Be³⁺ in a spherical cavity with a screening cloud: local-energy bounds

In atomic units, H = −½∇² − 4/r + 4.5 − 1.5r² acts in the 3D continuum region r < 1, with ψ = 0 at r = 1. The terms after the first two are the potential of a uniform cloud of charge −3 that fills the ball. Bound E, the second level with ℓ = 1, from both sides. Levels are counted within that sector.

Bounds, including intermediate ones, are rounded outwards (lower ones down, upper ones up). Gaps and shortfalls come from the printed numbers.

The terms 4.5 − 1.5r² are at least 3. Removing the wall at r = 1 lowers every level, to the Coulomb level n = 1 + 2 = 3, so E ≥ −4²/(2·3²) + 3 ≥ 2.111. A share 0.26 of the kinetic energy holds −4/r above its level n = 2, −2/0.26. The other 0.74 sees the empty cavity, whose second level exceeds 29.83, so E ≥ 0.74·29.83 − 2/0.26 + 3 ≥ 17.38. The tangent 4/r ≤ (5/8)/r² + 32/5 turns the empty cavity's Bessel order 3/2 into 1. That function's second positive zero exceeds 7.015, so E ≥ 7.015²/2 − 32/5 + 3 ≥ 21.20.

Put r = x and write the radial function as r f(x). On 0 < x < 1,
  Hf = [−x f″ − 4f′ − (8 − 9x + 3x³)f]/(2x).
The boundary condition is f(1) = 0. Any such f with one simple node and a bounded local energy e = Hf/f is the second eigenfunction of H − e, with eigenvalue 0, so E lies between the extremes of e. The node is put at x = 6/11. For e to stay finite, f needs f′(0) = −2f(0) (the cusp), f″(1) = −4f′(1) and f″(6/11) = −(22/3)f′(6/11).

The simplest choice is f = 86832 − 173664x − 300924x² + 972186x³ − 798479x⁴ + 214049x⁵ = (1 − x)(6 − 11x)(14472 + 12060x − 42516x² + 19459x³). Then e = (863340 − 329692x − 581732x² + 138951x³ + 127548x⁴ − 58377x⁵)/(28944 + 24120x − 85032x² + 38918x³), which is least at x = 1 and greatest at x = 0, so 23.02 ≤ E ≤ 29.83.

Degree 7 allows:
  f = (1 − x)(6 − 11x)(504 + 420x − 985x² − 710x³ + 1325x⁴ − 429x⁵) = 3024 − 6048x − 7506x² + 17105x³ + 9185x⁴ − 32909x⁵ + 21868x⁶ − 4719x⁷,
  f′ = −6048 − 15012x + 51315x² + 36740x³ − 164545x⁴ + 131208x⁵ − 33033x⁶,
  f″ = −15012 + 102630x + 110220x² − 658180x³ + 656040x⁴ − 198198x⁵,
  2x·Hf = 150660x − 302274x² − 470646x³ + 1414969x⁴ − 812417x⁵ − 192110x⁶ + 207009x⁷ + 56256x⁸ − 65604x⁹ + 14157x¹⁰,
  e = (25110 + 20766x − 65639x² + 11780x³ + 18312x⁴ − 1731x⁵ − 3975x⁶ + 1287x⁷)/(1008 + 840x − 1970x² − 1420x³ + 2650x⁴ − 858x⁵).
Expand both polynomials in x^j(1 − x)^(7 − j):
j | numerator | denominator | ratio
0 | 25110 | 1008 | 24.91
1 | 196536 | 7896 | 24.89
2 | 586267 | 24238 | 24.19
3 | 873925 | 36610 | 23.87
4 | 703212 | 29350 | 23.96
5 | 306295 | 12640 | 24.23
6 | 66790 | 2800 | 23.85
7 | 5910 | 250 | 23.64
The denominators are positive, so f has no other zero and e is a weighted mean of the ratios. Rows 7 and 0, rounded outwards, prove 23.64 ≤ E ≤ 24.92.

The next level in the sector is Δ ≈ 28.4 higher. Polynomials that share a numerical solution's node, near x = 0.5472, are fitted to flatten e about its energy. Checked exactly, they give:
degree | lower | upper | gap/Δ | seconds
7 | 24.05 | 24.28 | 0.0081 | 0.01
9 | 24.1613 | 24.1672 | 2.1e-4 | 0.02
11 | 24.164197 | 24.164294 | 3.4e-6 | 0.02
13 | 24.1642461 | 24.1642474 | 4.6e-8 | 0.04

At E ≈ 24.16 the eigenfunction's series begins 1 − 2x − 2.33x² + 5.41x³ + 1.62x⁴ − 5.49x⁵, and f/3024 begins 1 − 2x − 2.48x² + 5.66x³ + 3.04x⁴ − 10.9x⁵. The printed f of degree 7 has ⟨r⟩ ≈ 0.5343, against 0.5343 for the eigenfunction (both uncertified). Its bounds are 0.045 Δ apart, while its mean energy is only 8.6e-6 Δ above E (from unrounded values). With the node held at 6/11, the fit of degree 13 gives only 23.91 ≤ E ≤ 24.40, a gap of 0.017 Δ. The comparison bounds fall short of the best upper bound by 0.78 Δ (free atom), 0.24 Δ (shared kinetic energy) and 0.10 Δ (inverse-square tangent).

Local-energy bounds on the lowest level at four values of ℓ:
ℓ | lower | upper
0 | −3.449 | −3.448
1 | 6.305 | 6.306
2 | 13.818 | 13.819
3 | 22.078 | 22.079
So E lies above the lowest levels of ℓ = 0, 1, 2 and 3.